Ground-state conditions on ⟨XX + YY⟩ for the spin-1/2 XY model in a field on the breathing kagome lattice, J = (1, 0.8), h = 1.5

Spins 1/2 with Pauli matrices X, Y, Z sit on the infinite breathing kagome lattice. Its 2D cell has three sites (A1 to A3), and A2(1,−1) is A2 shifted by (1,−1) cells. Each cell's six bonds form two symmetry classes:
class 1, J₁ = 1: A1–A2, A1–A3, A2–A3 (making triangles)
class 2, J₂ = 0.8: A1–A2(1,−1), A1–A3(0,−1), A2–A3(−1,0) (making triangles)
H = Σ J (XᵢXⱼ + YᵢYⱼ) − h Σ Zᵢ counts each bond once, with h = 1.5. Bound t₂, the mean of ⟨XX + YY⟩ over the class-2 bonds, from both sides, for every periodic state that has the least energy per site, e.

Bounds and ranges are rounded outwards (lower ends down, upper ends up), and a tiny safety margin can shift even round values. Widths and percentages come from the printed numbers.

Let t₁, t₂ be the means of ⟨XX + YY⟩ over each class and m that of ⟨Z⟩ over the sites. Then e = t₁ + 0.8 t₂ − 1.5 m. Averaged over spin rotations about z, a bond has ⟨XX⟩ = ⟨YY⟩ = t/2. A ground state is stationary, ⟨[H, O]⟩ = 0 for any local O. It is also stable, ⟨P†[H, P]⟩ ≥ 0, as no local operator P can lower its energy (Bratteli–Kishimoto–Robinson). Both conditions are linear in the state, so they survive averaging over symmetries.

Call A1 site 0 and its neighbours A2, A3, A3(0,−1), A2(1,−1) sites 1 to 4. Then
  [H, X₀]/2i = −1.5 Y₀ − Z₀Y₁ − Z₀Y₂ − 0.8 Z₀Y₃ − 0.8 Z₀Y₄
  [H, Y₀]/2i = 1.5 X₀ + Z₀X₁ + Z₀X₂ + 0.8 Z₀X₃ + 0.8 Z₀X₄
For P = aX₀ + ibY₀, stability reads a²(1.5 m − t₁ − 0.8 t₂) + 2ab(−1.5) + b²(1.5 m − t₁ − 0.8 t₂) ≥ 0 for all real a and b. In particular a = ±b gives 3m − 2t₁ − 1.6 t₂ − 3 ≥ 0 and 3m − 2t₁ − 1.6 t₂ + 3 ≥ 0.

Any state bounds e from above. These repeat a unit along the given cell vectors, perhaps with commuting or disjoint gates on top, so that interval arithmetic can evaluate them on the infinite lattice.
optimized unit | repeated by | e ≤
three unentangled spins | (1,0) (0,1) | −1.525 + 10⁻⁶
three spins with 6 commuting gates exp(−iθSᶻSᶻ), one a bond, in local axes | (1,0) (0,1) | −1.5342
one 15-site cluster | (2,−3) (1,1) | −1.5705
one 15-site cluster joined by four 3-site gates | (2,−3) (1,1) | −1.5709

The matrix ⟨P†Q⟩ over any list of operators is positive semidefinite in every state. A ground state averaged over symmetries keeps its energy, so entries can be equated under translations and 6 point operations, and many vanish or coincide by spin symmetries and time reversal. Optimizing over the remaining entries, or moments, is a semidefinite program, whose dual certificate is verified in interval arithmetic. The list is centred on A1, with 1 included, and reach is the sum of an operator's sites' distances from the centre, in bonds. This positivity uses X, Y, Z to reach 3 (81); H's own bond strings to reach 4 (36); other Pauli strings on bonds to reach 3 (98); products of spins two steps apart to reach 2 (108). Stability uses X, Y, Z to reach 3 (81); bond strings to reach 1 (36). The equations come from those short products O of two listed operators whose commutator needs no new moment. Each row minimizes and maximizes t₂, and also e where no trial energy is assumed.
row | constraints | moments | equations | t₂ | width, of the possible 4 | e | seconds for t₂
1 | positivity, and e at most the unentangled state's | 1015 | 0 | −0.589 to −0.082 | 13% | ≥ −1.6179 | 2
2 | positivity, and e at most the best trial state's | 1015 | 0 | −0.539 to −0.236 | 7.6% | ≥ −1.6179 | 2
3 | positivity and stationarity, with no trial state | 1015 | 45 | −0.667 to 1.334 | 50% | −1.6179 to 2.3071 | 1
4 | row 3, and stability for P on one site | 1015 | 45 | −0.600 to 0.001 | 15% | −1.6179 to −1.4999 | 2
5 | row 3, and stability for sums of one-site operators | 1101 | 56 | −0.574 to −0.057 | 13% | −1.6179 to −1.4999 | 3
6 | row 5, with bond strings in those sums | 1401 | 100 | −0.544 to −0.085 | 11% | −1.6179 to −1.4999 | 5
7 | row 6 without stationarity | 1401 | 0 | −0.547 to −0.085 | 12% | −1.6179 to −1.4999 | 5
8 | row 6, and e at most the best trial state's | 1401 | 100 | −0.531 to −0.236 | 7.4% | ≥ −1.6179 | 5
9 | row 8 with longer lists | 3557 | 137 | −0.512 to −0.236 | 6.9% | ≥ −1.6131 | 44

Row 9 takes X, Y, Z to reach 4 (135); H's own bond strings to reach 6 (88); other Pauli strings on bonds to reach 4 (126); three-spin products to reach 2 (162) for positivity and bond strings to reach 2 (54) for stability. The trial energy alone (row 2) leaves a window of 0.303, stability and stationarity alone (row 6) leave 0.459, and together (row 8) they leave 0.295. With no wavefunction at all, the conditions prove e ≤ −1.4999, which is weaker than even the unentangled state.

The rows' certificates aren't printed. Row 9 gives the best lower bound on e, and a trial state the best upper one. So −1.6131 ≤ e ≤ −1.5709, which is 0.0459 to 0.0881 below the unentangled state's −1.525. Diagonalizing 12 sites with periods (2,−2) (1,1) gives an uncertified −1.6000.
The result is −0.512 ≤ t₂ ≤ −0.236, from row 9. The unentangled state has −0.153, which is ruled out, and the best trial state has −0.260. Row 8 also bounds other symmetry-averaged means:
mean | proved range
t₁ | −0.546 to −0.236
m | 0.406 to 0.764
XX on A1–A2(1,0) (2 steps apart) | −0.139 to 0.323
XX on A1–A1(0,1) (2 steps apart) | −0.139 to 0.324
XX on A1–A1(1,0) (3 steps apart) | −0.449 to 0.356
XX on A1–A2(−1,0) (3 steps apart) | −0.254 to 0.254

At other fields, row 6 needs no trial state to give:
h | t₂ | e | width of e's range, relative to its lower end
0.5 | −0.667 to −0.039 | −1.2264 to −0.6845 | 44%
1 | −0.662 to −0.131 | −1.3681 to −1.0025 | 27%
2 | −0.001 to 0.001 | −2.0001 to −1.9999 | 0.010%
2.5 | −0.001 to 0.001 | −2.5001 to −2.4999 | 0.0080%
3.5 | −0.001 to 0.001 | −3.5001 to −3.4999 | 0.0057%